A vacancy with 12 nuclei, in a field

An electron spin 1/2 has H = 300 Sᶻ + Σ A S·I (model values, MHz) with 6 × ¹¹B (I = 3/2, A = 50) and 6 × ¹⁴N (I = 1, A = −20). Bound the lowest energy E at M = Sᶻ + Σ Iᶻ = −21/2, 1/2 and 9/2.

Bounds are rounded outwards (lower ones down, upper ones up), and the pieces' minima and the coefficients in Hψ/ψ are rounded down. Gains and percentages come from the printed bounds.

A star of bonds has no sign problem, so by Perron–Frobenius each group's total spin K is maximal in the lowest state, K = (9, 6). Give each a piece A S·K + βSᶻ − μm, with m = Sᶻ + Kᶻ. These sum to H − μM if Σβ = 300 + μ, and then E ≥ μM + the sum of their minima. Their lower Breit–Rabi levels are −A/4 − μm − ½√(A²(K+½)² + 2Aβm + β²), or AK/2 ± β/2 − μm in the stretched states m = ±(K+½). With μ = 0, β = (300, 0) gives E ≥ −390.199 − 60.000 = −450.199 at every M.

Barta's bound is E ≥ min Hψ/ψ for any ψ > 0, with the off-diagonal elements made negative. View a group as 2K qubits with n up, and take ψ = Π zⁿ. To the diagonal energy, flip-flops add −Σ|A|z(2K − n)/2 with the electron up, and −Σ|A|n/(2z) with it down.

M = −21/2. The basis state Sᶻ = −1/2, Kᶻ = (−4, −6) gives E ≤ −(300 − 50×4 + 20×6)/2 = −110. With μ = −23 the minima are:
  A = 50, β = 384, at m = −11/2: −12.5 − 126.5 − ½√(475² − 211200 + 384²) ≥ −340.173
  A = −20, β = −107, at m = −11/2: 5 − 126.5 − ½√(130² − 23540 + 107²) ≥ −156.174
So E ≥ −340.173 − 156.174 + 241.5 = −254.847. With z = (0.58, 0.13), Hψ/ψ is at least:
  electron up, Σn = 4: −291.6 + 39.5n₁ − 8.7n₂, least at (0, 4): −326.4
  electron down, Σn = 5: 15 − 68.104n₁ − 66.924n₂, least at (5, 0): −325.52
So E ≥ −326.4 by Barta. Diagonalizing 11 states certifies [−251.932, −251.931], with ⟨Kᶻ⟩ ≈ (−4.62, −5.70).

M = 1/2. The basis state Sᶻ = −1/2, Kᶻ = (7, −6) gives E ≤ −(300 + 50×7 + 20×6)/2 = −385. With μ = −12 the minima are:
  A = 50, β = 365, at m = 13/2: −12.5 + 78 − ½√(475² + 237250 + 365²) ≥ −320.538
  A = −20, β = −77, at m = −13/2 (stretched): −60 + 38.5 − 78 ≥ −99.500
So E ≥ −320.538 − 99.500 − 6 = −426.038. With z = (1.55, 1), Hψ/ψ is at least:
  electron up, Σn = 15: −832.5 + 63.75n₁, least at (3, 12): −641.25
  electron down, Σn = 16: 15 − 41.13n₁, least at (16, 0): −643.08
So E ≥ −643.08 by Barta. Diagonalizing 26 states certifies [−425.937, −425.936], with ⟨Kᶻ⟩ ≈ (6.81, −5.86).

M = 9/2. The basis state Sᶻ = −1/2, Kᶻ = (9, −4) gives E ≤ −(300 + 50×9 + 20×4)/2 = −415. With μ = 6 the minima are:
  A = 50, β = 145, at m = 17/2: −12.5 − 51 − ½√(475² + 123250 + 145²) ≥ −367.598
  A = −20, β = 161, at m = −9/2: 5 + 27 − ½√(130² + 28980 + 161²) ≥ −101.979
So E ≥ −367.598 − 101.979 + 27 = −442.577. With z = (2.36, 9.39), Hψ/ψ is at least:
  electron up, Σn = 19: −2203.8 + 84n₁ + 83.9n₂, least at (7, 12): −609
  electron down, Σn = 20: 15 − 35.594n₁ + 8.935n₂, least at (18, 2): −607.822
So E ≥ −609 by Barta. Diagonalizing 23 states certifies [−433.70, −433.69], with ⟨Kᶻ⟩ ≈ (8.85, −3.87).

Each bound's distance from the upper end of E's enclosure, relative to that end's gain below the basis state. The last two bounds optimize a log ψ that is quadratic in the n's:
M | gain | pieces | Barta | quadratic, lower | quadratic, upper
−21/2 | 141.931 | 2.1% | 52% | −252.47 (0.38%) | −251.931 (<0.01%)
1/2 | 40.936 | 0.25% | 530% | −427.30 (3.3%) | −425.934 (<0.01%)
9/2 | 18.69 | 48% | 938% | −452.71 (102%) | −433.50 (1.0%)